Second-order bounds on the π population of N4 in 1H-tetrazole

1H-Tetrazole, CH₂N₄, is the planar ring NH–N–N–N–CH, numbered 1 to 5 in that order. The ring atoms lie on a circle in the yz plane, with z pointing from its centre to N1 and numbers increasing from +z towards +y, and outside bonds are radial. It has N1–N2 = 1.33, N2–N3 = 1.29, N3–N4 = 1.36, N4–C5 = 1.31, C5–N1 = 1.36, N–H = 1.01 and C–H = 1.09 Å. Ĥ is the Coulomb Hamiltonian of 6 π electrons (30 more are frozen) in 5 orbitals: π₁² π₂² π₃² of Hartree–Fock (RHF) in cc-pVDZ, and the 2 virtual π combinations closest to the STO-3G space. Its rounded integrals define a finite-basis problem, not the continuum one. Energies are in Eh, with totals counted from E(RHF) = −256.773 Eh. The Fock levels are π₁ −0.675 (35% on N1), π₂ −0.454 (43% on N1), π₃ −0.413 (34% each on C5 and N2), π₄ 0.208 (39% on N2) and π₅ 0.269 (40% on N4). Percentages are uncertified weights of orbitals on atoms and, below, of vectors in excitations i → a of the RHF determinant (only the largest are listed).

ψ is the lowest of 50 ¹A′ states (in Cs), and A is the π population of N4, the number of electrons in its atomic orbital. Operators are projected on these states. Atomic orbitals are the valence STO-3G functions, projected on the active orbitals and Löwdin-orthogonalized. Enclose ⟨A⟩ in ψ with a width quadratic in the error of the trial states φ: Ritz vectors in the Hartree–Fock determinant's Krylov spaces. A sharp floor under the second level may be used. Bounds are rounded outwards. Widths are taken from the printed bounds; other table entries, intermediate steps and diagnostics use unrounded values.

As exceptions, shares of the width and ratios quoted in the text come from the printed numbers. The bound s on the sine of φ's angle to ψ is rounded up.

The one-electron matrix of A has the rounded eigenvalues 0 (×4), 1. Filling the unrounded ones from either end with 3 pairs gives A₋ = 0 ≤ A ≤ A₊ = 2. The second ¹A′ level (35% π₂ → π₄), rounded down, is β = 0.256. A verified Cholesky factorization of Ĥ − β plus a rank-one term proves that only ψ lies below it (this step needs the whole matrix, and is not timed below). Let E and a be the means in φ, r = (Ĥ − E)φ, σ = ‖r‖ and f = (A − a)φ. By Temple and Eckart, the sine of φ's angle to ψ is at most s = σ/√(σ² + (β − E)²).

For x ⊥ φ, subtracting [Ĥ, |x⟩⟨φ| − |φ⟩⟨x|] from A leaves ⟨A⟩ unchanged since ψ is an eigenstate (the hypervirial theorem). In φ, the mean becomes a′ = a − 2⟨r, x⟩ and the spread ρ = ‖f − Kx‖, where K is Ĥ − E projected off φ. Splitting ψ along and across φ then puts ⟨A⟩ between a′ ∓ 2sρ + s²(A∓ − a′ ∓ 2σ‖x‖), and solving Kx ≈ f removes the term linear in s.

Krylov 6 has E = −0.0614 and σ = 0.002520, so s = 0.002520/√(0.002520² + 0.3174²) ≈ 0.00794. It has a = 1.180504, ‖f‖ = 0.5948 and ⟨r, f⟩ = 0.000241. On f, K has mean 0.53078 and root mean square 0.54255, so the best multiple is x = (0.53078/0.54255²) f = 1.80 f, with ρ = 0.5948×√(1 − (0.53078/0.54255)²) ≈ 0.123. With x minimizing ρ among m vectors f, Kf, …:
m | ms | ρ | ‖x‖ | a′ | 2sρ | lower | upper
0 | – | 0.595 | 0 | 1.180504 | 0.00944 | 1.170 | 1.190
1 | 0.7 | 0.123 | 1.07 | 1.179634 | 0.00196 | 1.1776 | 1.1817
2 | 2 | 0.0464 | 1.16 | 1.179477 | 0.000737 | 1.1786 | 1.1803
4 | 3 | 0.00766 | 1.19 | 1.179442 | 0.000122 | 1.17924 | 1.17962
8 | 4 | 0.000385 | 1.19 | 1.179450 | 6.12×10⁻⁶ | 1.17936 | 1.17951
16 | 6 | 3.93×10⁻⁷ | 1.19 | 1.179451 | 6.23×10⁻⁹ | 1.17937 | 1.17951

At m = 8 the bounds are 1.179450 − 6.12×10⁻⁶ − 6.30×10⁻⁵×(1.179 + 0.0060) and 1.179450 + 6.12×10⁻⁶ + 6.30×10⁻⁵×(0.821 + 0.0060). The two terms in ρ are then 8.2% of the width, against 94% at m = 0. The last x is 47% π₂ → π₅, 36% π₃ → π₅ and 7.8% π₁ → π₅, and its largest contributions to a′ − a are −0.00051 (π₃ → π₅), −0.00049 (π₂ → π₅) and −0.00010 (π₁ π₂ π₃ → π₄ π₅²).

Diagonalization gives 1.1794504, from which these errors are counted. Each row uses the first m within 15% of its best width, and the last column divides its width by 0.0193, the distance from RHF's 1.1988 to the uncertified true 1.1795 (A₋ or A₊ marks a bound no better than that):
φ | dimension | σ | s | error of a | of the last a′ | width at m = 0 | m used | lower | upper | relative width
RHF | 1 | 0.232 | 0.672 | 0.019 | 6.7×10⁻⁶ | 2.0 | 4 | 0.2 | A₊ | 93
Krylov 2 | 2 | 0.0793 | 0.246 | 0.016 | 0.00034 | 0.73 | 4 | 1.08 | 1.25 | 8.8
Krylov 4 | 4 | 0.0120 | 0.0378 | 0.0062 | 1.9×10⁻⁵ | 0.093 | 8 | 1.1777 | 1.1808 | 0.16
Krylov 6 | 6 | 0.00252 | 0.00794 | 0.0011 | 8.7×10⁻⁷ | 0.020 | 8 | 1.17936 | 1.17951 | 0.0078
Krylov 8 | 8 | 0.000466 | 0.00147 | −0.00015 | 7.3×10⁻⁸ | 0.0036 | 16 | 1.1794478 | 1.1794523 | 0.00023

From Krylov 2 to Krylov 8, s falls 170-fold, the plain width 200-fold and the corrected one 38000-fold. The RHF value, 1.19884202, is first excluded by Krylov 4, and Krylov 8 proves that correlation in this space lowers ⟨A⟩ by 0.0193897 to 0.0193943. Of the uncertified shift, −0.0193, changes of occupation (chiefly π₁ −0.028, π₂ −0.041, π₃ −0.073, π₄ +0.079 and π₅ +0.062) supply −0.0047. The other −0.0146 is off-diagonal, A_pq times the density matrix, with its largest terms from π₁–π₂ (2×0.177×(−0.0182) ≈ −0.0064), π₂–π₅ (2×0.330×(−0.00885) ≈ −0.0058) and π₁–π₅ (2×0.213×(−0.00970) ≈ −0.0041).